The scattering parameter of the finite-range potential r²(1 − r²)² in the d wave, bounded by its Born series

In the continuum in three dimensions, H = −∇² + g v(r) (ħ = 1, mass ½), with v(r) = r²(1 − r²)² for r < 1 and v = 0 beyond. At zero energy and ℓ = 2 the radial function R approaches r² − a/r³. How tightly do N Born terms confine a at g = 300 and g = −132, and what changes with ℓ = 3?

Bounds are rounded outwards (lower ones down, upper ones up), as is the limit on the eigenvalues x, but coefficients in formulas go to the nearest. Percentages, except shares of μ, come from the printed numbers.

Expand R/r² = Σ(−g)ⁿfₙ from the free solution f₀ = 1. Later orders are bounded and solve −fₙ₊₁″ − 6fₙ₊₁′/r = v fₙ with fₙ₊₁′(1) = −5fₙ₊₁(1). Then a = m₀g − m₁g² + m₂g³ − …, with mₙ = fₙ₊₁(1).

v f₀ = r² − 2r⁴ + r⁶
f₁ = 1/120 − r⁴/36 + r⁶/33 − r⁸/104
m₀ = 8/6435 ≈ 0.001243201
v f₁ = r²/120 − r⁴/60 − 7r⁶/360 + 17r⁸/198 − 1009r¹⁰/10296 + 85r¹²/1716 − r¹⁴/104
f₂ = 4003/86486400 − r⁴/4320 + r⁶/3960 + 7r⁸/37440 − 17r¹⁰/29700 + 1009r¹²/2100384 − 85r¹⁴/456456 + r¹⁶/34944
m₁ = 1024/218243025 ≈ 4.692017×10⁻⁶
m₂ ≈ 2.031699×10⁻⁸, m₃ ≈ 9.081524×10⁻¹¹, m₄ ≈ 4.094699×10⁻¹³, m₅ ≈ 1.850894×10⁻¹⁵, m₆ ≈ 8.372792×10⁻¹⁸

These are moments of a positive measure μ on the eigenvalues x of the Birman–Schwinger kernel K = √v (−∇²)⁻¹ √v, and a = ∫ g dμ/(1 + gx). Here Tr K = 1/120 ≈ 0.0083333 and Tr K² = 5/216216 ≈ 0.000023125, which exceeds each x², so 0 < x < 1/207. For g > −207, Jensen's inequality for dμ shows that (8g/6435)/(1 + 128g/33915) is below a for repulsion and above it for attraction. For x dμ it gives a ≤ 8g/6435 − (4.69202×10⁻⁶ g²)/(1 + 37171g/8584290). For (1 − 207x)dμ, whose mean is (m₁ − 207m₂)/(m₀ − 207m₁) ≈ 0.00178854, it gives a ≥ 0.000431828g/(1 + 0.00178854g) + 0.000811373g/(1 + g/207). With m₀m₂ − m₁² ≈ 3.2431×10⁻¹², m₀m₃ − m₁m₂ ≈ 1.7574×10⁻¹⁴ and m₁m₃ − m₂² ≈ 1.3326×10⁻¹⁷, the two-point Gauss rule sharpens the first formula to (8g/6435 + 2.04476×10⁻⁶ g²)/(1 + 0.00541889g + 4.10918×10⁻⁶ g²). Decimals are shown rounded, while these formulas, the Born sums and the bounds use unrounded ones. The tables use such rules for N moments, fixing nodes at the ends of the range as needed (Radau, Lobatto), and gaps are relative to a as found by direct integration.

At g = 300 the series diverges, its radius being below m₀/m₁ ≈ 265.0:
N | Born sum | lower | upper | gap
1 | 0.3730 | 0.152 | 0.373 | 119%
2 | −0.04932 | 0.174 | 0.201 | 15%
3 | 0.4992 | 0.1836 | 0.1893 | 3.1%
4 | −0.2364 | 0.18594 | 0.1872 | 0.68%
5 | 0.7586 | 0.186038 | 0.186155 | 0.063%
6 | −0.5907 | 0.1861290 | 0.186143 | 0.0075%
7 | 1.240 | 0.18612950 | 0.186130172 | 0.00036%
Direct integration (uncertified) gives 0.186130090, so the upper bound has 85% of the slack at N = 4.

At g = −132 the sector has no bound state, since 132 < 207:
N | Born sum | lower | upper | gap
1 | −0.1641 | −0.453 | −0.164 | 80%
2 | −0.2459 | −0.390 | −0.327 | 17%
3 | −0.2926 | −0.3703 | −0.3549 | 4.3%
4 | −0.3202 | −0.3644 | −0.36057 | 1.1%
5 | −0.3366 | −0.36126 | −0.360853 | 0.11%
6 | −0.3464 | −0.360905 | −0.36087319 | 0.0088%
Direct integration (uncertified) gives −0.36087375, so the four-term sum misses by 11% and the Gauss rule by 0.084%.

With ℓ = 3, R approaches r³ − a/r⁴, R/r³ = Σ(−g)ⁿfₙ, f₀ = 1 and −fₙ₊₁″ − 8fₙ₊₁′/r = v fₙ with fₙ₊₁′(1) = −7fₙ₊₁(1):
v f₀ = r² − 2r⁴ + r⁶
f₁ = 1/168 − r⁴/44 + r⁶/39 − r⁸/120
m₀ = 8/15015 ≈ 0.0005328005
v f₁ = r²/168 − r⁴/84 − 31r⁶/1848 + 61r⁸/858 − 471r¹⁰/5720 + 11r¹²/260 − r¹⁴/120
f₂ = 899/40360320 − r⁴/7392 + r⁶/6552 + 31r⁸/221760 − 61r¹⁰/145860 + 157r¹²/434720 − 11r¹⁴/76440 + r¹⁶/44160
m₁ = 512/468495027 ≈ 1.092861×10⁻⁶
m₂ ≈ 2.749879×10⁻⁹, m₃ ≈ 7.321305×10⁻¹²
Now Tr K = 1/168 ≈ 0.0059524 and Tr K² = 23/2522520 ≈ 9.1179×10⁻⁶, so 0 < x < 1/331. For g > −331, 0.000264567g/(1 + 0.00106774g) + 0.000268233g/(1 + g/331) ≤ a ≤ 8g/15015 − (512g²/468495027)/(1 + 0.00251622g). At g = 300 that is 0.10232 ≤ a ≤ 0.10380, around the integrated 0.102972, a gap of 1.4% instead of 3.1%. The Gauss rule (8g/15015 + 6.69211×10⁻⁷ g²)/(1 + 0.00330719g + 1.62241×10⁻⁶ g²) gives a ≥ 0.102923. Numerically, the largest x is 1/364.9 instead of 1/221.0, and its share of μ 66% instead of 78%.